Which solvable potential comes closest to a Klapisch-type model potential?

In the continuum in three dimensions, H = −½∇² + V(r) in atomic units, with V(r) = −(1 + 10e^(−4r) + 10r e^(−2r))/r. With n radial nodes, bound the levels (n = 0, ℓ = 1), (n = 1, ℓ = 0), (n = 0, ℓ = 2) and (n = 1, ℓ = 1) by pointwise comparison with solvable potentials. Errors, in brackets, are relative to the binding energy.

Bounds are rounded outwards (lower ones down, upper ones up). Errors and the gap come from the printed numbers.

Let U be V plus the centrifugal term. If U − W ≥ c everywhere, min–max puts each level above c plus W's level, and U − W ≤ c puts it below. Each c is proved in interval arithmetic, for rounded parameters. Only some of the forms tried are listed. On each side the last is the best, leaving aside any that barely improves on a simpler one. Errors are measured from the middle of the node count's interval.

For n = 0, ℓ = 1, U = −(1 + 10e^(−4r) + 10r e^(−2r))/r + 1/r², and a validated node count gives −1.439 < E < −1.438.
- The Eckart form, W = ½[s(s − 1)α²/sinh²(αr) − bα coth(αr)], has the level ½[−b²/(2n + 2s)² − α²(n + s)²] if b > 2α(n + s)². With α = 1.4, s = 1.74 and b = 13: W = 1.261848/sinh²(1.4r) − 9.1 coth(1.4r) and U − W ≥ 8.377, tightest at r ≈ 0.24 and 0.85. Adding ½[−(13/3.48)² − 2.436²] ≈ −9.945 gives E ≥ −1.57 (9.1%).
- The Coulomb form, W = ½[s(s − 1)/r² − b/r], has the level ½[−b²/(2n + 2s)²]. With s = 2 and b = 11.4: W = 1/r² − 5.7/r and U − W ≤ 3.38, tightest at r ≈ 0.71. Adding ½[−(11.4/4)²] ≈ −4.061 gives E ≤ −0.68 (53%).
- Eckart, with α = 1.2, s = 2 and b = 15.4: W = 1.44/sinh²(1.2r) − 9.24 coth(1.2r) and U − W ≤ 9.268, tightest at r ≈ 0.51 and ∞. Adding ½[−(15.4/4)² − 2.4²] ≈ −10.291 gives E ≤ −1.02 (29%).
- From above, the search found no gain from moving s away from 2 in the Coulomb form.
The gap is 38%. This is how far the two best curves lie from U:
r | 0.21 | 0.4 | 0.73 | 1.2 | 1.9
probability inside r | 2% | 15% | 50% | 84% | 98%
Eckart, below | 0.063 | 0.118 | 0.014 | 0.075 | 0.312
Eckart, above | 3.244 | 0.144 | 0.167 | 0.407 | 0.370

For n = 1, ℓ = 0, U = −(1 + 10e^(−4r) + 10r e^(−2r))/r, and a validated node count gives −2.489 < E < −2.488.
- Eckart, with α = 1.9, s = 0.96 and b = 20.2: W = −0.069312/sinh²(1.9r) − 19.19 coth(1.9r) and U − W ≥ 17.333, tightest at r ≈ 0.72. Adding ½[−(20.2/3.92)² − 3.724²] ≈ −20.211 gives E ≥ −2.88 (16%).
- Eckart, with α = 1.2, s = 1 and b = 16.2: W = −9.72 coth(1.2r) and U − W ≤ 9.759, tightest at r ≈ 0.43 and ∞. Adding ½[−(16.2/4)² − 2.4²] ≈ −11.081 gives E ≤ −1.32 (47%).

For n = 0, ℓ = 2, U = −(1 + 10e^(−4r) + 10r e^(−2r))/r + 3/r², and a validated node count gives −0.056487 < E < −0.056486.
- Kratzer, with s = 2 and b = 1.03: W = 1/r² − 0.515/r and U − W ≥ −0.02941, tightest at r ≈ 8.2. Adding ½[−(1.03/4)²] ≈ −0.03315 gives E ≥ −0.0626 (11%).
- The Pöschl–Teller form, W = ½[α²s(s − 1)/sinh²(αr) − α²b(b + 1) sech²(αr)], has the level ½[−α²(b − s − 2n)²] if b > s + 2n. With α = 0.096, s = 1.67 and b = 3.72: W = 0.0051558912/sinh²(0.096r) − 0.0809091072 sech²(0.096r) and U − W ≥ −0.03845, tightest at r ≈ 6.6 and 14. Adding ½[−(0.096·2.05)²] ≈ −0.01937 gives E ≥ −0.0579 (2.5%).
- The oscillator form, W = ½[s(s − 1)/r² + b²r²], has the level ½[b(4n + 2s + 1)]. With s = 3 and b = 0.023: W = 3/r² + 0.0002645r² and U − W ≤ −0.12131, tightest at r ≈ 12. Adding ½[0.023·7] ≈ 0.08050 gives E ≤ −0.0408 (28%).
- Pöschl–Teller, with α = 0.078, s = 3 and b = 6.88: W = 0.018252/sinh²(0.078r) − 0.1649202048 sech²(0.078r) and U − W ≤ 0.00009, tightest at r ≈ 10 and ∞. Adding ½[−(0.078·3.88)²] ≈ −0.04580 gives E ≤ −0.0457 (19%).
- Coulomb, with s = 3 and b = 2: W = 3/r² − 1/r and U − W ≤ 0, tightest at r = ∞. Adding ½[−(2/6)²] ≈ −0.055556 gives E ≤ −0.05555 (1.7%).

For n = 1, ℓ = 1, U = −(1 + 10e^(−4r) + 10r e^(−2r))/r + 1/r², and a validated node count gives −0.1228 < E < −0.1227.
- Eckart, with α = 0.64, s = 1.43 and b = 8.02: W = 0.12593152/sinh²(0.64r) − 2.5664 coth(0.64r) and U − W ≥ 2.4032, tightest at r ≈ 0.29 and 3.9. Adding ½[−(8.02/4.86)² − 1.5552²] ≈ −2.5709 gives E ≥ −0.168 (37%).
- Coulomb, with s = 2 and b = 2: W = 1/r² − 1/r and U − W ≤ 0, tightest at r = ∞. Adding ½[−(2/6)²] ≈ −0.0556 gives E ≤ −0.055 (55%).

By these comparisons, the step from (n = 1, ℓ = 0) up to (n = 0, ℓ = 1) is between −0.3 and 1.9, which leaves their order open.